Ground-state bootstrap of a soft mode with two components

On the whole of ℝ², with ħ = 1, H = ½(p_x² + p_y²) + V and
  V = 0.5(x² + y²) + 0.25(x² + y²)² − 0.5x²y² + 0.25(x² + y²)³ + x².
Bound the ground energy E₀ on both sides.

Bounds, including derived ones, are rounded outwards (lower ones down, upper ones up). Widths, growth factors and percentages come from the printed numbers, and keep two significant digits.

Expanded, V = 0.25x⁶ + 0.75x⁴y² + 0.75x²y⁴ + 0.25y⁶ + 0.25x⁴ + 0.25y⁴ + 1.5x² + 0.5y². The ground state is invariant under y → −y and x → −x. The partial derivatives of V are
  V_x = 1.5x⁵ + 3x³y² + 1.5xy⁴ + x³ + 3x
  V_y = 1.5x⁴y + 3x²y³ + 1.5y⁵ + y³ + y
Stationarity, ⟨[H, O]⟩ = 0, gives
  O = xp_x: ⟨p_x²⟩ = 1.5⟨x⁶⟩ + 3⟨x⁴y²⟩ + 1.5⟨x²y⁴⟩ + ⟨x⁴⟩ + 3⟨x²⟩
  O = yp_y: ⟨p_y²⟩ = 1.5⟨x⁴y²⟩ + 3⟨x²y⁴⟩ + 1.5⟨y⁶⟩ + ⟨y⁴⟩ + ⟨y²⟩
So E₀ = ⟨ε⟩, with ε = x⁶ + 3x⁴y² + 3x²y⁴ + y⁶ + 0.75x⁴ + 0.75y⁴ + 3x² + y².

Every state has ⟨O†O⟩ ≥ 0, and the ground state also has ⟨O†[H, O]⟩ ≥ 0, as O cannot lower its energy. For O = ∂_x + W, with a polynomial W, these are ⟨P⟩ ≥ 0 and ⟨N⟩ ≥ 0, where
  P = xV_x + W² − W_x, N = ½V_xx − 2WV_x + 0.5|∇W|², and likewise in the other variables.

From below:
  O = ∂_x + 2x + 0.3x³ + 0.1xy²: P₁ = 1.59x⁶ + 3.06x⁴y² + 1.51x²y⁴ + 2.2x⁴ + 0.4x²y² + 6.1x² − 0.1y² − 2
  O = ∂_y + 1.4y + 0.4x²y + 0.4y³: P₂ = 1.66x⁴y² + 3.32x²y⁴ + 1.66y⁶ + 1.12x²y² + 2.12y⁴ − 0.4x² + 1.76y² − 1.4
  ε − 0.5P₁ − 0.5P₂ = 0.205x⁶ + 0.64x⁴y² + 0.585x²y⁴ + 0.17y⁶ − 0.35x⁴ − 0.76x²y² − 0.31y⁴ + 0.15x² + 0.17y² + 1.7
This equals 1.698 + Σ vᵀGv, where the positive pivots of G's Gaussian elimination show that it is a sum of squares:
  v = (y², 1), G = [0.024, −0.0045; −0.0045, 0.002], pivots ≈ 0.024, 0.0012
  v = (xy², x³, x), G = [0.191, 0.187, −0.163; 0.187, 0.205, −0.175; −0.163, −0.175, 0.15], pivots ≈ 0.19, 0.022, 5.5×10⁻⁵
  v = (y³, x²y, y), G = [0.17, 0.197, −0.167; 0.197, 0.266, −0.217; −0.167, −0.217, 0.179], pivots ≈ 0.17, 0.038, 3.3×10⁻⁴
Hence E₀ ≥ 1.698.

From above:
  O = ∂_x + 2.5x: N₃ = −7.5x⁶ − 15x⁴y² − 7.5x²y⁴ − 1.25x⁴ + 4.5x²y² + 0.75y⁴ − 13.5x² + 4.625
  O = ∂_y + 2.4y: N₄ = −7.2x⁴y² − 14.4x²y⁴ − 7.2y⁶ + 0.75x⁴ + 4.5x²y² − 1.05y⁴ − 3.3y² + 3.38
  −ε − 0.23N₃ − 0.25N₄ = 0.725x⁶ + 2.25x⁴y² + 2.325x²y⁴ + 0.8y⁶ − 0.65x⁴ − 2.16x²y² − 0.66y⁴ + 0.105x² − 0.175y² − 1.90875
This equals −2.14 + Σ vᵀGv:
  v = (y², x², 1), G = [0.23, 0.37, −0.213; 0.37, 0.85, −0.408; −0.213, −0.408, 0.23125], pivots ≈ 0.23, 0.25, 0.017
  v = (xy², x³, x), G = [2.325, 1.125, −1.45; 1.125, 0.725, −0.75; −1.45, −0.75, 0.921], pivots ≈ 2.3, 0.18, 0.0037
  v = (y³, y), G = [0.8, −0.445; −0.445, 0.251], pivots ≈ 0.80, 0.0035
Hence E₀ ≤ 2.14.

From above:
  O = ∂_x − 1.8x + 4.3x³ + 3.5xy²: P₅ = 19.99x⁶ + 33.1x⁴y² + 13.75x²y⁴ − 14.48x⁴ − 12.6x²y² − 6.66x² − 3.5y² + 1.8
  O = ∂_x + 2.4x + 0.2xy²: N₆ = −0.6x⁶y² − 1.2x⁴y⁴ − 0.6x²y⁶ − 7.2x⁶ − 14.8x⁴y² − 7.2x²y⁴ − 1.05x⁴ + 3.38x²y² + 0.77y⁴ − 12.9x² + 0.48y² + 4.38
  O = ∂_y − 1.8y + 3.6x²y + 3.2y³: P₇ = 14.46x⁴y² + 26.04x²y⁴ + 11.74y⁶ − 12.96x²y² − 10.52y⁴ − 3.6x² − 5.36y² + 1.8
  O = ∂_y + 2.2y + 0.1x²y: N₈ = −0.3x⁶y² − 0.6x⁴y⁴ − 0.3x²y⁶ − 6.6x⁴y² − 13.4x²y⁴ − 6.6y⁶ + 0.755x⁴ + 4.32x²y² − 0.65y⁴ + 0.22x² − 2.9y² + 2.92
  −ε − 0.024P₅ − 0.23N₆ − 0.062P₇ − 0.27N₈ = 0.219x⁶y² + 0.438x⁴y⁴ + 0.219x²y⁶ + 0.17624x⁶ + 0.49508x⁴y² + 0.32952x²y⁴ + 0.05412y⁶ − 0.36483x⁴ − 0.83788x²y² − 0.09936y⁴ + 0.29064x² + 0.08892y² − 1.9506
This equals −1.96 + Σ vᵀGv:
  v = (x²y², 1), G = [0.758, −0.03894; −0.03894, 0.0094], pivots ≈ 0.76, 0.0074
  v = (xy², x³, x), G = [0.29152, 0.13254, −0.27; 0.13254, 0.17624, −0.182415; −0.27, −0.182415, 0.29064], pivots ≈ 0.29, 0.12, 0.0099
  v = (y³, x²y, y), G = [0.05412, 0.019, −0.04968; 0.019, 0.23, −0.11; −0.04968, −0.11, 0.08892], pivots ≈ 0.054, 0.22, 0.0050
  v = (xy³, x³y), G = [0.219, −0.16; −0.16, 0.219], pivots ≈ 0.22, 0.10
Hence E₀ ≤ 1.96.

Give weight 1 to x and y and weight 3 to each momentum. Both conditions, for all O up to a total weight, and stationarity, for products of two such O, form a semidefinite program in the moments. Its least and greatest ⟨H⟩ bound E₀, and its duals are checked exactly. The width between the bounds is relative to the zero-point energy, E₀ − min V ≈ 1.74.

constraints | free moments | lower | upper | width | seconds
⟨V⟩ with position moments only | 9 | −0.0001 | none | — | 0.03
weight 3, without ⟨O†[H, O]⟩ ≥ 0 | 9 | 1.706 | none | — | 0.03
weight 3 (12 operators) | 12 | 1.706 | 1.93 | 0.13 | 0.07
weight 4 (21 operators) | 21 | 1.7297 | 1.7441 | 0.0083 | 0.1
weight 5 (33 operators) | 31 | 1.73873 | 1.73938 | 3.7×10⁻⁴ | 0.2
weight 6 (51 operators) | 42 | 1.7389844 | 1.739004 | 1.1×10⁻⁵ | 0.4
weight 7 (75 operators) | 57 | 1.73899178 | 1.73899180 | 1.1×10⁻⁸ | 1

Trial states give E₀ ≤ 1.7425 (Hartree product) and E₀ ≤ 1.73899180 (44 oscillator states a variable). The bootstrap's upper bound passes the first at weight 5.

With constraints left out at weight 5, each bound's distance from the opposite end of the best interval, [1.73899178, 1.73899180], grows by the factor in brackets:

restriction | lower | upper
no O above weight 3 mixes variables | 1.728 (×42) | 1.782 (×110)
⟨O†O⟩ only without momenta | 1.35 (×1500) | 1.777 (×98)
⟨O†[H, O]⟩ ≥ 0 only to weight 4, stationarity kept | 1.73873 (×1.0) | 1.7433 (×11)
⟨O†O⟩ only to weight 4 | 1.7316 (×28) | 1.7437 (×12)
no O of weight 5 acts on x | 1.7338 (×20) | 1.7433 (×11)

The same constraints bound other means. The further columns are uncertified.

mean of | certified at weight 5 | a loose optimum at weight 3, without ⟨O†[H, O]⟩ ≥ 0 | Hartree product state
x² | [0.21960, 0.21990] | 0.22 | 0.22
y² | [0.26774, 0.26828] | 0.27 | 0.27
x²y² | [0.05531, 0.05551] | 0.062 | 0.058
x⁴ | [0.13602, 0.13628] | 0.15 | 0.13
p_x² | [1.14871, 1.14943] | 1.12 | 1.15

The covariance of x² and y² is in [−0.00369, −0.00328], so they are anticorrelated. A Gaussian with variances 0.21 and 0.25 gives E₀ ≤ 1.7629, above the best upper bound by 1.4% of the zero-point energy. The harmonic approximation min V + ½Σω, with min V ≈ 0 and ω ≈ 1, 1.73, gives 1.365, which is provably too low.